Bounds from concavity in the Hubbard model on a chain with triangles, 7-rings and four sites per cell at n = 1

Spin-½ electrons move on an infinite one-dimensional lattice with sites A, B, C and D in each cell. Each cell's bonds, with the far end's cell offset in brackets, are of five types:
  α: A–B
  β: A–D
  γ: C–D, C–D(1)
  δ: B–B(1)
  ζ: C–C(1)
Coordination numbers are 2 for A, 3 for B and D, and 4 for C.

  H = −Σ_bonds t T_ij + Σ_sites U d_i,

with T_ij = Σ_σ (c†_iσ c_jσ + h.c.), n_i = n_i↑ + n_i↓ and d_i = n_i↑ n_i↓. Here t = 1 and U = 2. There is n = 1 electron per site, and e is the ground-state energy per site. What do energy bounds at other values of U prove about w = ⟨∂H/∂U⟩ per site, in any ground state at U = 2?

Bounds on e and w are rounded outwards (lower ones down, upper ones up). Gaps come from the printed numbers.

Here w = 0.25⟨d_i on A⟩ + 0.25⟨d_i on B⟩ + 0.25⟨d_i on C⟩ + 0.25⟨d_i on D⟩, averaged over equivalent terms. The ground state at U = 2 is a trial state at any other U, so e(U) ≤ e(2) + (U − 2)w. A lower bound at a larger U therefore limits w from below, and one at a smaller U from above.

Lower bounds come from Anderson's argument. In a symmetry-averaged state equivalent terms have equal means, so one cell of H − μ Σ n_i has the same mean as any cluster operator h with the same total coefficient for each type of term. That mean is at least the lowest level of h over all particle numbers, or the sum of these if several clusters share h. The coefficients are optimized on the sites C0 A1 C1 D1 (I) and B0 A1 B1 B2 (II), and then on B0 C0 A1 B1 C1 D1 B2, there with T_ij and S_i·S_j allowed on further pairs (S_i the spin at i), in 1 s a point. Sites are named by position, so B1 is site B of cell 1. Upper bounds are from matrix-product states of bond dimension up to 56. The gap between the two is given relative to the energy that the upper bound gains over uncorrelated sites, filled at random so as to minimize just the on-site terms. These have energy 0.

At U = 2, with sites numbered from 1 as listed, the coefficients on four sites, at μ = 0.83, round to
  h on I = −T_24 − 2(T_14 + T_34)/2 − T_13 + 1.08 d_2 + 2(d_1 + d_3)/2 + 2 d_4 − 0.16 n_2 − 0.83(n_1 + n_3)/2 − 0.83 n_4.
  h on II = −T_23 − (T_13 + T_34)/2 + 0.92 d_2 + 2 d_3 − 0.67 n_2 − 0.83 n_3.
With 0, 1, 2, … electrons the lowest levels are about 0.00, −2.73, −5.06, −5.485, −5.484, −4.44, −2.92, −1.05, 1.44 on I; 0.00, −1.90, −3.26, −3.348, −3.349, −3.349, −3.349, −2.07, −0.08 on II. The proved minima give e ≥ [−5.4854 − 3.3493 + 0.83 × 4]/4 ≥ −1.379.

At U = 4, the coefficients on four sites, at μ = 1.71, round to
  h on I = −T_24 − 2(T_14 + T_34)/2 − T_13 + 2.19 d_2 + 4(d_1 + d_3)/2 + 4 d_4 − 0.45 n_2 − 1.71(n_1 + n_3)/2 − 1.71 n_4.
  h on II = −T_23 − (T_13 + T_34)/2 + 1.81 d_2 + 4 d_3 − 1.26 n_2 − 1.71 n_3.
The levels are about 0.00, −3.37, −5.97, −6.630, −6.630, −5.43, −3.38, −1.02, 2.45 on I; 0.00, −2.63, −4.27, −4.378, −4.378, −4.378, −4.354, −3.02, −0.13 on II. The proved minima give e ≥ [−6.6299 − 4.3784 + 1.71 × 4]/4 ≥ −1.043.

The table's other lower bounds, including all those on 7 sites, come from separate certificates that are not shown. Unless stated otherwise, what follows uses the better lower bound in each row.
U | lower bound, 4 sites | lower bound, 7 sites | upper bound | gap
0 | −1.844 | −1.740 | – | –
0.5 | −1.716 | −1.612 | – | –
1 | −1.595 | −1.491 | −1.228 | 21%
1.5 | −1.483 | −1.378 | – | –
2 | −1.379 | −1.273 | −1.028 | 24%
3 | −1.195 | −1.086 | – | –
4 | −1.043 | −0.930 | −0.713 | 30%
6 | −0.811 | −0.704 | – | –
8 | −0.651 | −0.559 | – | –

The chords from U = 2 are:
  to 0: w ≤ (−1.028 + 1.740)/2 ≤ 0.356
  to 0.5: w ≤ (−1.028 + 1.612)/1.5 ≤ 0.390
  to 1: w ≤ (−1.028 + 1.491) ≤ 0.463
  to 1.5: w ≤ (−1.028 + 1.378)/0.5 ≤ 0.700
  to 3: w ≥ (−1.086 + 1.028) ≥ −0.058
  to 4: w ≥ (−0.930 + 1.028)/2 ≥ 0.049
  to 6: w ≥ (−0.704 + 1.028)/4 ≥ 0.081
  to 8: w ≥ (−0.559 + 1.028)/6 ≥ 0.078
So 0.081 ≤ w ≤ 0.356, from U = 6 and 0. The trial state has 0.186 (uncertified). With four sites the range is 0.062 to 0.408. The short chord to 3 is not the best, and over so small a step the gap 0.245 amounts to 0.25 in w.

At U = 1 the best chords go to 6 and 0: w ≥ (−0.704 + 1.228)/5 ≥ 0.104 and w ≤ (−1.228 + 1.740) ≤ 0.512, against 0.216 in the trial state.
At U = 4 the best chords go to 8 and 0: w ≥ (−0.559 + 0.713)/4 ≥ 0.038 and w ≤ (−0.713 + 1.740)/4 ≤ 0.257, against 0.129 in the trial state.
These two ranges overlap, so they do not prove that w changes at all. Concavity also fills in the table: e(2.5) is at least the average of −1.273 and −1.086, so at least −1.180, and at most −1.028 + 0.5 × (0.356) ≤ −0.850.